Eight spin-½ electrons on Haldane's sphere at 2l = 11 with Coulomb repulsion, total spin 3

N = 8 spin-½ electrons share the 12 orbitals of one Landau level on a sphere, a finite shell with l = 11/2. That is the value 2l = (3/2) N − 1 of the singlet ν = 2/3 state. With n_m the number of pairs of angular momentum 2l − m (spin triplets for odd m, singlets otherwise), and Haldane's pseudopotentials V_m as coefficients,
H = 0.9602 n₀ + 0.4908 n₁ + 0.3766 n₂ + 0.3215 n₃ + 0.2885 n₄ + 0.2667 n₅ + 0.2515 n₆ + 0.2406 n₇ + 0.2328 n₈ + 0.2275 n₉ + 0.2241 n₁₀ + 0.2225 n₁₁.
These are the rounded values for 1/r (in units of e²/εℓ) in the n = 0 Landau level, with r the chord in magnetic lengths ℓ and radius √(11/2). There is no neutralizing background. Bound the lowest energy E with total spin S = 3.

Bounds are rounded outwards (lower ones down, upper ones up), and the certificate's constant down. Gaps come from the printed numbers.

The 12 numbers n_m ≥ 0 sum to 28, of which S(S + 1)/2 + 3N(N − 2)/8 = 24 are triplets. Spread evenly over the pair states they give 10.259, the mean energy of all 9,009 states with S = S_z = 3. The best S = 3 vector in 520 occupation states (40 ms) gives E ≤ 9.242. Gaps to the upper bound are given as shares of the 1.017 gained below that mean.

Minimizing ⟨H⟩ over mean n_m, under conditions that every state obeys, bounds E from below. The rank-k density multipole has the square G_k = 8 + 2 Σ R_k(m) n_m ≥ 0, where the 6j symbol in R_k(m) = 12(−1)^m{11/2 11/2 11−m; 11/2 11/2 k} makes it a polynomial in x = (11 − m)(12 − m)/71.5 − 1: R₁ = x, R₂ = (429 x² + 6 x − 143)/280. The spin density gives G′_k = 24 + 2 (Σ_triplet − 3 Σ_singlet) R_k n_m ≥ 0.
With G₁ alone, the minimum 8.438 has n₃ = 242/15, n₄ = 4 and n₅ = 118/15, where R₁ ≈ 0.007, −0.217, −0.413 and G₁ = 0.
With G₁ and G₂ alone, the minimum 8.903 has n₁ ≈ 1.64, n₂ = 4, n₃ ≈ 16.32 and n₁₁ ≈ 6.03, where R₂ ≈ −0.055, −0.403, −0.510, 1.000 and G₁ = G₂ = 0.
With G₁, …, G₃ alone, the minimum 9.046 has n₁ ≈ 3.44, n₂ = 4, n₃ ≈ 11.64, n₇ ≈ 6.16 and n₉ ≈ 2.76, where R₃ ≈ −0.429, −0.393, −0.049, 0.176, −0.532 and G₁ = G₂ = G₃ = 0.
With G₁, …, G₈ alone, the minimum 9.047 has n₁ ≈ 3.46, n₂ = 4, n₃ ≈ 11.47, n₅ ≈ 0.410, n₇ ≈ 5.70 and n₉ ≈ 2.96, where R₇ ≈ −0.060, 0.223, −0.394, 0.249, −0.276, 0.443 and G₁ = G₂ = G₃ = G₇ = 0.
Each row gives the bound, and the multipole that its minimum violates most (relative to its constant term), both from unrounded n_m.
conditions | E ≥ | gap | worst multipole | time
G_k, k ≤ 1 | 8.438 | 79% | G₂ = −16 | <1 ms
G_k, k ≤ 2 | 8.903 | 33% | G₇ = −15 | <1 ms
G_k, k ≤ 3 | 9.046 | 19% | G₇ = −0.76 | 1 ms
G_k, k ≤ 4 | 9.046 | 19% | G₇ = −0.76 | 2 ms
G_k, k ≤ 5 | 9.046 | 19% | G₇ = −0.76 | 2 ms
G_k, k ≤ 6 | 9.046 | 19% | G₇ = −0.76 | 2 ms
G_k, k ≤ 8 | 9.047 | 19% | all ≥ 0 | 2 ms
all G_k, G′_k | 9.047 | 19% | all ≥ 0 | 9 ms
Onsager's choice, subtracting the potential's own multipole expansion, gives 8.352 (gap 88%).

A rounded certificate for the full linear program subtracts
0.1214 G₁ + 0.0564 G₂ + 0.0163 G₃ + 0.0018 G₇ + 0.0092 (triplets − 24)
from H, leaving the constant −1.34640 and pair energies ≥ 0.37114. So E ≥ 28·0.37114 − 1.34640 ≥ 9.045. The best trial state's excess of 0.197 over that sits, by unrounded values, in G₃ (44%), G₂ (38%), n₄ (7%) and G₇ (6%), with the other 5% in smaller terms. The unrounded certificate, which isn't printed, proves the stronger 9.047.

For cubic O, O†O + OO† has no three-body part, so it constrains the n_m too. Its positivity for O = a†a†a† (T1: 28 blocks up to 4×4, 50 ms) leaves the bound as it is. Adding O = a†a†a (T2: 33 blocks up to 12×12, 0.1 s) gives 9.133 (gap 11%). In all, 9.133 ≤ E ≤ 9.242, with the lower bound from the run with T2, whose own certificate isn't printed.

The mean n_m for m ≤ 9 at each optimum, and the structure factor from all the unrounded n_m (uncertified):
m | x | spread evenly | linear program | + T1, T2 | best trial
0 | 0.85 | 1.18 | 0 | 0.00 | 0.004
1 | 0.54 | 7.64 | 3.46 | 4.80 | 6.20
2 | 0.26 | 0.97 | 4.00 | 2.88 | 2.17
3 | 0.01 | 6.18 | 11.47 | 8.72 | 5.70
4 | −0.22 | 0.77 | 0 | 0.62 | 1.39
5 | −0.41 | 4.73 | 0.41 | 4.36 | 6.00
6 | −0.58 | 0.56 | 0 | 0.00 | 0.37
7 | −0.72 | 3.27 | 5.70 | 3.29 | 3.66
8 | −0.83 | 0.36 | 0 | 0.24 | 0.06
9 | −0.92 | 1.82 | 2.96 | 2.31 | 2.02
G_k/8 for k = 1, …, 11, linear program: 0, 0, 0, 1.35, 2.10, 0.17, 0, 0.53, 0.96, 0.22, 0.29.
+ T1, T2: 0.00, 0.06, 0.28, 1.24, 1.01, 0.63, 0.44, 0.44, 0.49, 0.50, 0.42.
Best trial: 0.00, 0.17, 0.66, 0.62, 0.59, 0.77, 0.76, 0.59, 0.46, 0.43, 0.40.

The same conditions, spin by spin:
S | E ≥ | E ≤
0 | 9.107 | 9.151
1 | 9.109 | 9.195
2 | 9.117 | 9.224
3 | 9.133 | 9.242
4 | 9.181 | 9.283
The ground state must have S ≤ 3. A Zeeman term −B S_z forces S = 4 when B > 0.150, and can't when 0 ≤ B < 0.007.